The mixture A₄B₄C₃ in a two-dimensional trap, with Coulomb forces

Four bosons A of mass 2, four bosons B of mass 1 and three bosons C of mass 1 move in ℝ², each with p²/2m + ½mx² (ħ = ω = 1). A pair at distance r has V = 0.25/r for AA, V = 0.5/r for AB, V = 0.75/r for AC, V = 1/r for BB, V = 1.5/r for BC and V = 2.25/r for CC. E is the ground-state energy.

Bounds, including those on the pairs' levels, are rounded outwards (lower ones down, upper ones up). The gap and its percentage come from the printed numbers.

The total mass is 8 + 4 + 3 = 15. Post's identity makes H − 1 a sum of pair terms ½wp² + ½kr² + V, with k = mm′/15 and w = (m + m′)²/(15mm′). Bazley's projection certifies their levels.
pair | number | k | w | √(wk) | first order | level ≥
AA | 6 | 4/15 | 4/15 | 0.2667 | 0.2667 + 0.4431 | 0.6007
AB | 16 | 2/15 | 3/10 | 0.2000 | 0.2000 + 0.7236 | 0.6508
AC | 12 | 2/15 | 3/10 | 0.2000 | 0.2000 + 1.0854 | 0.8023
BB | 6 | 1/15 | 4/15 | 0.1333 | 0.1333 + 1.2533 | 0.7222
BC | 12 | 1/15 | 4/15 | 0.1333 | 0.1333 + 1.8800 | 0.9114
CC | 3 | 1/15 | 4/15 | 0.1333 | 0.1333 + 2.8200 | 1.1590
So E ≥ 1 + 6 × 0.6007 + 16 × 0.6508 + 12 × 0.8023 + 6 × 0.7222 + 12 × 0.9114 + 3 × 1.1590 = 43.3916.

The internal kinetic energy of A₄, B₄ and C₃ can be reshared, since any normalized mix of pᵢ − P/N, pⱼ − P′/N′ and two species' relative momentum is conjugate to r, with P and P′ their total momenta. A share s from N bosons of total mass M gives like pairs w = 4s/M, and n unlike pairs √w = Σ√(s(N − 1)²/Mn) + √((M + M′)²/15MM′n). A gives 0.5 (was 8/15) to AA, 0.28 (was 4/15) to AB and 0.22 (was 1/5) to AC; B gives 0.51 (was 8/15) to AB, 0.28 (was 4/15) to BB and 0.21 (was 1/5) to BC; C gives 0.52 (was 8/15) to AC, 0.27 (was 4/15) to BC and 0.21 (was 1/5) to CC (1.2 s to optimize).
pair | w, rounded down | √(wk) | first order | level ≥
AA | 0.5 × 1/2 ≥ 0.25000 | 0.2582 | 0.2582 + 0.4503 | 0.5942
AB | [√(0.28 × 9/128) + √(0.51 × 9/64) + √(3/160)]² ≥ 0.29707 | 0.1990 | 0.1990 + 0.7254 | 0.6500
AC | [√(0.22 × 3/32) + √(0.52 × 1/9) + √(121/4320)]² ≥ 0.30398 | 0.2013 | 0.2013 + 1.0818 | 0.8034
BB | 0.28 × 1 ≥ 0.28000 | 0.1366 | 0.1366 + 1.2381 | 0.7250
BC | [√(0.21 × 3/16) + √(0.27 × 1/9) + √(49/2160)]² ≥ 0.27274 | 0.1348 | 0.1348 + 1.8694 | 0.9127
CC | 0.21 × 4/3 ≥ 0.28000 | 0.1366 | 0.1366 + 2.7858 | 1.1618
Now E ≥ 1 + 6 × 0.5942 + 16 × 0.6500 + 12 × 0.8034 + 6 × 0.7250 + 12 × 0.9127 + 3 × 1.1618 = 43.3938.

From above take exp(−½Σar²), with a = 0.15 for AA, 0.076 for AB, 0.078 for AC, −0.0021 for BB, −0.014 for BC and −0.031 for CC. A pair has ⟨r²⟩ = R and ⟨1/r⟩ = √(π/R), where R is its resistance in a network of conductances a. Modes within A have stiffness 4 × 0.15 + 4 × 0.076 + 3 × 0.078 = 1.138, within B have stiffness 4 × 0.076 − 4 × 0.0021 − 3 × 0.014 = 0.2536 and within C have stiffness 4 × 0.078 − 4 × 0.014 − 3 × 0.031 = 0.163. Energies are rounded up.
pair | R | (1/2)a(1/m + 1/m′) | (1/2)kR | ⟨V⟩ | all such pairs
AA | 2/1.138 ≈ 1.7575 | 0.0750 | 0.2344 | 0.3343 | 3.8622
AB | (3/4)/1.138 + (3/4)/0.2536 + 1/1.0113 ≈ 4.6053 | 0.0570 | 0.3071 | 0.4130 | 12.4336
AC | (3/4)/1.138 + (2/3)/0.163 + 1/0.7411 ≈ 6.098 | 0.0585 | 0.4066 | 0.5384 | 12.0420
BB | 2/0.2536 ≈ 7.886 | −0.0021 | 0.2629 | 0.6312 | 5.3520
BC | (3/4)/0.2536 + (2/3)/0.163 + 1/0.36089 ≈ 9.8183 | −0.0140 | 0.3273 | 0.8485 | 13.9416
CC | 2/0.163 ≈ 12.27 | −0.0310 | 0.4090 | 1.1386 | 4.5498
With the centre of mass, E ≤ 53.1812.

So 43.3938 ≤ E ≤ 53.1812. The gap 9.7874 is 30% of the trial state's Σ|⟨V⟩| = 32.5, and resharing gained little. Gaussians of the unrounded widths overshoot the reshared levels by totals of 0.2738 for AA, 1.6376 for AB, 1.9983 for AC, 1.1211 for BB, 3.3239 for BC and 1.1916 for CC, leaving 0.2411 for the trial state's extra kinetic energy and rounding.

Scaling every V gives:
V for AB | A's share to AB | Post | reshared | upper
0.1/r | 0.24 | 20.743 | 20.748 | 22.263
2/r | 0.27 | 95.161 | 95.161 | 128.246